Weighted clusters for the spin-1 bilinear-biquadratic model on the anisotropic triangular lattice, J = (1, 0.2), b = −1

Spins 1 sit on the infinite anisotropic triangular lattice. Its 2D cell has one site (A), and A(0,1) is A shifted by (0,1) cells. Each cell's three bonds form two symmetry classes:
class 1, J₁ = 1: A–A(0,1), A–A(1,−1) (making a connected net)
class 2, J₂ = 0.2: A–A(1,0) (making chains)
H = Σ J [Sᵢ·Sⱼ + b (Sᵢ·Sⱼ)²] counts each bond once, with b = −1 and ħ = 1. Bound the ground-state energy per site, e.

Bounds are rounded outwards (lower ones down, upper ones up). Gaps and percentages come from the printed numbers.

Let c₁, c₂ be the means of ⟨S·S⟩ over each class and q₁, q₂ those of ⟨(S·S)²⟩ over each class. Then e = 2c₁ + 0.2 c₂ − 2q₁ − 0.2 q₂. One bond has S·S = −2, −1, 1 at total spin 0, 1, 2, with levels −6, −2, 0 in class 1; −1.2, −0.4, 0 in class 2. Term by term, e ≥ −2 × 6 − 1.2 = −13.2000.

Any state bounds e from above. These repeat a unit along the given cell vectors, perhaps with commuting or disjoint gates on top, so that interval arithmetic can evaluate them on the infinite lattice.
optimized unit | repeated by | e ≤
two unentangled spins | (1,0) (1,−2) | −6 + 10⁻⁶
two 9-site clusters | (5,−2) (1,−4) | −6.5653
two 9-site clusters joined by six 3-site gates | (5,−2) (1,−4) | −6.7775

For Anderson's cluster bound, spread one cell's total couplings, 2 for c₁, 0.2 for c₂, −2 for q₁ and −0.2 for q₂, over the matching terms in a cluster, to make an operator W. Averaged over its symmetry copies, ⟨W⟩ = e in the ground state, so e ≥ λ for its lowest eigenvalue λ. The weights can be tuned, and other terms added with weights that cancel over equivalent places, since neither changes that average. These are six of 36 clusters tried with tuned weights, each the best trade-off of bound and simplicity in its size range, except V, picked as a weaker contrast:
I, a triangle: A, A(1,0), A(0,1)
II, A with four of its six neighbours: A, A(0,1), A(0,−1), A(1,−1), A(−1,1)
III, A with its six neighbours: A, A(1,0), A(−1,0), A(0,1), A(0,−1), A(1,−1), A(−1,1)
IV, a class-2 bond with six of its eight neighbours: A, A(1,0), A(0,1), A(1,−1), A(0,−1), A(1,1), A(−1,1), A(2,−1)
V, a class-2 bond with six of its eight neighbours: A, A(1,0), A(−1,0), A(2,0), A(0,−1), A(1,1), A(−1,1), A(2,−1)
VI, a class-2 bond with its eight neighbours: A, A(1,0), A(0,1), A(1,−1), A(−1,0), A(2,0), A(0,−1), A(1,1), A(−1,1), A(2,−1)

The table has certified lower bounds on e, with the number of free weights in brackets. The gap is from a row's best bound to the best trial state's energy, relative to 3.8442, that state's depth below the infinite-temperature energy −44/15.
cluster | sites | bonds by class | equal weights | tuned weights | added pair terms | added four-site terms | gap | seconds
I | 3 | 2+1 | −8.7852 | none free | none free | not run | 52% | <0.1
II | 5 | 4+2 | −7.2767 | none free | none free | none free | 13% | <0.1
III | 7 | 8+4 | −7.8551 | −7.2470 (4) | none free | none free | 12% | 0.3
IV | 8 | 8+5 | −7.2314 | −7.1140 (4) | −7.1111 (6) | −7.1110 (9) | 8.7% | 0.8
V | 8 | 8+3 | −8.8497 | −8.2091 (4) | −8.1990 (6) | none free | 37% | 0.7
VI | 10 | 12+7 | −7.6079 | −7.1083 (8) | −7.0923 (14) | not run | 8.2% | 13
On VI, tuned weights close 60% of the gap from −7.6079 and added pair terms 1.9%. The 7 sites of III beat the 8 of V by 0.952.

Number the sites of IV from 1 to 8. Each row's terms share its weight evenly.
for | terms | equal weight | mean in a ground state of that W | tuned weight
c₁ | 1–3, 1–4, 2–3, 2–4 | 1 | −1.117 | 0.86
c₁ | 1–5, 1–7, 2–6, 2–8 | 1 | −1.222 | 1.14
c₂ | 1–2 | 0.04 | 0.672 | −0.92
c₂ | 3–6, 3–7, 4–5, 4–8 | 0.16 | 0.901 | 1.12
q₁ | 1–3, 1–4, 2–3, 2–4 | −1 | 2.353 | −0.95
q₁ | 1–5, 1–7, 2–6, 2–8 | −1 | 2.497 | −1.05
q₂ | 1–2 | −0.04 | 1.122 | −0.46
q₂ | 3–6, 3–7, 4–5, 4–8 | −0.16 | 1.054 | 0.26
Equal weights let q₁ be 2.353 on 1–3 but 2.497 on the equivalent 1–5. Tuning gives these two terms the weights −0.24 and −0.26, and both means become 2.382 in a mixture of the tuned W's lowest states. For total Sᶻ = 2, 3, 4, 5, 6, W's lowest levels are −7.1142, −7.1142, −7.1142, −5.1448, −3.6123, and no other sector goes below the least of them. With these rounded weights, interval Cholesky factorization proves W ≥ −7.1142, so e ≥ −7.1142. The table's −7.1140 comes from a separate certificate, with the weights tuned to seven decimals.

That optimum still tells apart operators that the lattice makes equivalent. Added terms equalize the set below, the best of up to four tried, using one of the two further free weights.
added terms | mean beforehand | weight
S·S on 3–4 | 0.845 | −0.093
S·S on 5–7, 6–8 | 0.900 | 0.093
The eight earlier weights are now 0.711, 1.289, −0.926, 1.126, −1.045, −0.955, −0.465, 0.265. With this rounding, W ≥ −7.1115, so e ≥ −7.1115, a gain of 0.0027. The table's −7.1111 comes from a separate certificate, with all six free weights tuned to seven decimals.

The best lower bound is the table's entry for VI with added pair terms, whose certificate isn't printed. So −7.0923 ≤ e ≤ −6.7775, which is 0.7775 to 1.0923 below the unentangled state's −6. Diagonalizing 12 sites with periods (3,0) (2,−4) gives an uncertified −7.0799.
uncertified mean | optimum of cluster VI | best trial state | difference × coefficient in e
c₁ | −1.1485 | −1.0985 | 0.1000
c₂ | 0.8139 | 0.8207 | 0.0014
q₁ | 2.3709 | 2.2666 | 0.2086
q₂ | 1.0810 | 1.0574 | 0.0047
The last column adds up to 0.3147, which differs from cluster VI's gap of 0.3148 owing to rounding.

Retuning cluster IV, without added terms, at other values of b gives these bounds, beside its uncertified means:
b | e ≥ | c₁ | c₂ | q₁ | q₂
−1.75 | −10.8829 | −1.08 | 0.73 | 2.42 | 1.16
−1.5 | −9.6200 | −1.11 | 0.76 | 2.41 | 1.13
−1.25 | −8.3632 | −1.13 | 0.79 | 2.40 | 1.10
−0.75 | −5.8744 | −1.17 | 0.85 | 2.36 | 1.05
−0.5 | −4.6475 | −1.19 | 0.87 | 2.34 | 1.03
0 | −2.2522 | −1.22 | 0.89 | 2.24 | 1.00
Used as a trial state at another b, the original ground state has energy e + (2q₁ + 0.2 q₂)(b + 1), which can't be below that row's bound. Since e ≤ −6.7775, b = 0 gives 2q₁ + 0.2 q₂ ≥ (−2.2522 + 6.7775)/1 ≥ 4.525 and b = −1.75 gives 2q₁ + 0.2 q₂ ≤ (−10.8829 + 6.7775)/(−0.75) ≤ 5.474.